Local energies for Rydberg atoms with blockade on a graph of six sites and eleven bonds

The bonds ⟨ij⟩ are 1–2, 1–3, 2–4, 2–5, 2–6, 3–4, 3–5, 3–6, 4–5, 4–6, 5–6. Each atom is 0 or 1 (excited, at energy δ), and bonded atoms are never both excited. Each allowed flip has amplitude −g. Enclose the lowest eigenvalue E₀ for
  (a) g = 2 on sites 1, 2, 3 and 1 elsewhere; δ = 1 on site 1 and −6 elsewhere
  (b) g = 2; δ = −1
  (c) g = 1; δ = 4

Bounds are rounded outwards (lower ones down, upper ones up). Percentages come from the rounded numbers as printed.

(a) No off-diagonal element is positive, so by Perron–Frobenius some ground state is nonnegative and has every symmetry. Up to the site permutations (4 5 6), (2 3) and (4 5), the amplitudes (with their weights) are ψ₁ on 000000 (1), ψ₂ on 100000 (1), ψ₃ on 010000 (2), ψ₄ on 000100 (3), ψ₅ on 100100 (3), ψ₆ on 011000 (1). The weight w counts the configurations that share an amplitude. H is symmetric for the squared norm Σ wψ², and ⟨H⟩ = Σ wψ(Hψ)/Σ wψ². On the amplitudes, H acts as
  (Hψ)₁ = −2ψ₂ − 4ψ₃ − 3ψ₄
  (Hψ)₂ = −2ψ₁ + ψ₂ − 3ψ₅
  (Hψ)₃ = −2ψ₁ − 6ψ₃ − 2ψ₆
  (Hψ)₄ = −ψ₁ − 6ψ₄ − 2ψ₅
  (Hψ)₅ = −ψ₂ − 2ψ₄ − 5ψ₅
  (Hψ)₆ = −4ψ₃ − 12ψ₆
The row sums are −9, −4, −10, −9, −8, −16, so E₀ ≥ −16 (Gershgorin).

For any positive ψ, the lowest level is a weighted average of the entry-by-entry ratios Hψ/ψ, as the overlap of ψ with that nonnegative ground state shows. So the least ratio is a lower bound (Barta), while ⟨H⟩ is an upper bound. ψ = (1, 1, 2, 1, 1, 6) gives Hψ = (−13, −4, −26, −9, −8, −80), with ratios of about −13, −4, −13, −9, −8, −13.33. The least gives E₀ ≥ −40/3 ≥ −13.3334, and ⟨H⟩ = (−13 − 4 − 104 − 27 − 24 − 480)/(1 + 1 + 8 + 3 + 3 + 36) = −163/13 ≤ −12.5384.

ψ = (2, 1, 5, 1, 1, 16) gives Hψ = (−25, −6, −66, −10, −8, −212), with ratios −12.5, −6, −13.2, −10, −8, −13.25. The least gives E₀ ≥ −53/4 = −13.25, and ⟨H⟩ = (−50 − 6 − 660 − 30 − 24 − 3392)/(4 + 1 + 50 + 3 + 3 + 256) = −4162/317 ≤ −13.1293.

ψ = (5, 1, 15, 1, 1, 49) gives Hψ = (−65, −12, −198, −13, −8, −648), with ratios of about −13, −12, −13.2, −13, −8, −13.22. The least gives E₀ ≥ −648/49 ≥ −13.2245, and ⟨H⟩ = (−325 − 12 − 5940 − 39 − 24 − 31752)/(25 + 1 + 450 + 3 + 3 + 2401) ≤ −13.2126.

Hence −13.2245 ≤ E₀ ≤ −13.2126, a gap of 0.98% of the trial energy's depth below the best unsymmetrized configuration (at −12). Numerically (uncertified) E₀ ≈ −13.2169, so the lower bound has 64% of the slack.

(b) Now
  (Hψ)₁ = −2ψ₂ − 4ψ₃ − 6ψ₄
  (Hψ)₂ = −2ψ₁ − ψ₂ − 6ψ₅
  (Hψ)₃ = −2ψ₁ − ψ₃ − 2ψ₆
  (Hψ)₄ = −2ψ₁ − ψ₄ − 2ψ₅
  (Hψ)₅ = −2ψ₂ − 2ψ₄ − 2ψ₅
  (Hψ)₆ = −4ψ₃ − 2ψ₆
The row sums are −12, −9, −5, −5, −6, −6, so E₀ ≥ −12.

ψ = (6, 5, 3, 3, 3, 3) gives Hψ = (−40, −35, −21, −21, −22, −18), with ratios of about −6.67, −7, −7, −7, −7.33, −6. The least gives E₀ ≥ −22/3 ≥ −7.3334, and ⟨H⟩ = (−240 − 175 − 126 − 189 − 198 − 54)/(36 + 25 + 18 + 27 + 27 + 9) = −491/71 ≤ −6.9154.

ψ = (15, 14, 7, 8, 9, 6) gives Hψ = (−104, −98, −49, −56, −62, −40), with ratios of about −6.93, −7, −7, −7, −6.89, −6.67. The least gives E₀ ≥ −7, and ⟨H⟩ = (−1560 − 1372 − 686 − 1344 − 1674 − 240)/(225 + 196 + 98 + 192 + 243 + 36) = −382/55 ≤ −6.9454.

ψ = (82, 77, 38, 44, 49, 31) gives Hψ = (−570, −535, −264, −306, −340, −214), with ratios of about −6.95, −6.95, −6.95, −6.95, −6.94, −6.90. The least gives E₀ ≥ −153/22 ≥ −6.9546, and ⟨H⟩ = (−46740 − 41195 − 20064 − 40392 − 49980 − 6634)/(6724 + 5929 + 2888 + 5808 + 7203 + 961) ≤ −6.9462.

Hence −6.9546 ≤ E₀ ≤ −6.9462, a gap of 0.17% of the trial energy's depth below the best unsymmetrized configuration (at −2). Numerically E₀ ≈ −6.94628, so the lower bound has over 99% of the slack.

(c) Now
  (Hψ)₁ = −ψ₂ − 2ψ₃ − 3ψ₄
  (Hψ)₂ = −ψ₁ + 4ψ₂ − 3ψ₅
  (Hψ)₃ = −ψ₁ + 4ψ₃ − ψ₆
  (Hψ)₄ = −ψ₁ + 4ψ₄ − ψ₅
  (Hψ)₅ = −ψ₂ − ψ₄ + 8ψ₅
  (Hψ)₆ = −2ψ₃ + 8ψ₆
The row sums are −6, 0, 2, 2, 6, 6, so E₀ ≥ −6.

ψ = (4, 2, 1, 1, 1, 1) gives Hψ = (−7, 1, −1, −1, 5, 6), with ratios −1.75, 0.5, −1, −1, 5, 6. The least gives E₀ ≥ −7/4 = −1.75, and ⟨H⟩ = (−28 + 2 − 2 − 3 + 15 + 6)/(16 + 4 + 2 + 3 + 3 + 1) = −10/29 ≤ −0.3448.

ψ = (20, 5, 4, 4, 1, 1) gives Hψ = (−25, −3, −5, −5, −1, 0), with ratios −1.25, −0.6, −1.25, −1.25, −1, 0. The least gives E₀ ≥ −5/4 = −1.25, and ⟨H⟩ = (−500 − 15 − 40 − 60 − 3)/(400 + 25 + 32 + 48 + 3 + 1) = −618/509 ≤ −1.2141.

ψ = (64, 14, 13, 13, 3, 3) gives Hψ = (−79, −17, −15, −15, −3, −2), with ratios of about −1.23, −1.21, −1.15, −1.15, −1, −0.67. The least gives E₀ ≥ −79/64 ≥ −1.2344, and ⟨H⟩ = (−5056 − 238 − 390 − 585 − 27 − 6)/(4096 + 196 + 338 + 507 + 27 + 9) = −6302/5173 ≤ −1.2182.

Hence −1.2344 ≤ E₀ ≤ −1.2182, a gap of 1.3% of the trial energy's depth below the best unsymmetrized configuration (at 0). Numerically E₀ ≈ −1.2185, so the lower bound has 98% of the slack.